30 bosons in a tilted double well with attraction: bounds from sums of squares

30 bosons share two modes, with hopping 12.5, energy offset 15 and on-site interaction U = −1. S_z is half the population difference, and a constant is dropped. On the 31 states of S = 15, with [S_x, S_y] = iS_z,
H = −S_z² − 25 S_x + 15 S_z.
Bound the lowest eigenvalue E.

Bounds are rounded outwards (lower ones down, upper ones up). Gaps and percentages come from the printed numbers, unless stated otherwise.

A coherent state along the unit vector n has ⟨S_x²⟩ = 217.5 n_x² + 7.5, so ⟨H⟩ = −217.5 n_z² − 375 n_x + 225 n_z − 7.5. At n = (0.535, 0, −√0.713775), E ≤ −553.462. At the unrounded minimum the curvatures of ⟨H⟩/S are 38.46 and 46.75, so harmonic fluctuations would lower its −553.4628 by (√46.75 − √38.46)²/4, to −553.5639 (uncertified). With m the projection on the unrounded best n, the states m = 14 and 13 lie 42.6 and 84.1 above m = 15, and |⟨15|H|13⟩| ≈ 2.98. Mixing m ≥ 13 gives E ≤ −553.5687 and m ≥ 11 gives E ≤ −553.5700.

Berezin–Lieb. H is an integral over coherent-state projectors, which resolve the identity, of a function found by S_x → 16 n_x and S_x² → 16·16.5 n_x² − 8. So E is at least that function's minimum on the sphere. The function is −264 n_z² − 400 n_x + 240 n_z + 8. Adding 402.336 (n² − 1) and completing squares, E ≥ 8 − 402.336 − 200²/402.336 − 120²/138.336 ≥ −597.850.

Real squares. Adding 1.565 times the Casimir S_x² + S_y² + S_z² = 240 gives H + 375.6 = 1.565 S_x² + 1.565 S_y² + 0.565 S_z² − 25 S_x + 15 S_z. Completing each square, E ≥ −375.6 − 12.5²/1.565 − 7.5²/0.565 ≥ −574.998. Equality would need the sharp values S_x ≈ 7.99, S_y = 0 and S_z ≈ −13.3, against ΔS_x ΔS_y ≥ |⟨S_z⟩|/2 ≈ 6.65.

Complex squares are positive too, and bring in the commutators:
A = 1.5356 S_x − 1.4379 iS_y − 12.34085, A†A = 2.35806736 S_x² + 2.06755641 S_y² − 37.90121852 S_x + 2.20803924 S_z + 152.2965787225,
B = 0.5356 S_z − 0.3183 iS_y + 6.78105, B†B = 0.10131489 S_y² + 0.28686736 S_z² − 0.17048148 S_x + 7.26386076 S_z + 45.9826391025.
With 1.5356 times the Casimir,
H + 368.544 = 1.5356 S_x² + 1.5356 S_y² + 0.5356 S_z² − 25 S_x + 15 S_z = A†A/1.5356 + B†B/0.5356 + r S_y² − 12.34085²/1.5356 − 6.78105²/0.5356,
where r = 1.5356 − 1.4379²/1.5356 − 0.3183²/0.5356 ≈ 2.3×10⁻⁵ > 0. So E ≥ −368.544 − 12.34085²/1.5356 − 6.78105²/0.5356 ≥ −553.5739.

Diagonalization gives E ≤ −553.570070, which is about 0.107 below the best coherent state's −553.4628. Gaps are shares of that 0.107. The ground state's unrounded moments give ⟨A†A/1.5356⟩ ≈ 0.00060, ⟨B†B/0.5356⟩ ≈ 0.0030 and ⟨r S_y²⟩ ≈ 0.00015. The harmonic estimate is too high by 5.8%. The best sums of squares of polynomials of degree d in the spin give these bounds, beside the (uncertified) moments of their dual solutions. Each row has its own certificate, which isn't printed, so d = 1 can beat the rounded squares above.
d | operators | E ≥ | gap | ⟨S_x²⟩ | ⟨S_y²⟩ | ⟨S_z²⟩ | ⟨S_x⟩ | ⟨S_z⟩ | time
1 | 4 | −553.573668 | 3.4% | 70.52 | 6.76 | 162.72 | 8.04 | −12.66 | 20 ms
2 | 9 | −553.570071 | 0.00093% | 70.49 | 6.78 | 162.73 | 8.04 | −12.66 | 80 ms
exact | – | −553.570071 | – | 70.49 | 6.78 | 162.73 | 8.04 | −12.66 | –

For other spins, with the linear terms multiplied by S/15, the energy, that scale and each method's gap are below. The row S = 15 uses the figures above, and the others unrounded ones.
S | E ≤ | scale | Berezin–Lieb | real squares | d = 1 | d = 2
7/2 | −30.574 | 0.0332 | 33170% | 14580% | 16% | ≤0.01%
15/2 | −138.970 | 0.0585 | 38626% | 18142% | 6.9% | ≤0.01%
15 | −553.570 | 0.107 | 41383% | 20026% | 3.4% | 0.00093%
30 | −2209.806 | 0.206 | 42661% | 20959% | 1.7% | ≤0.01%
60 | −8830.425 | 0.402 | 43365% | 21468% | 0.83% | ≤0.01%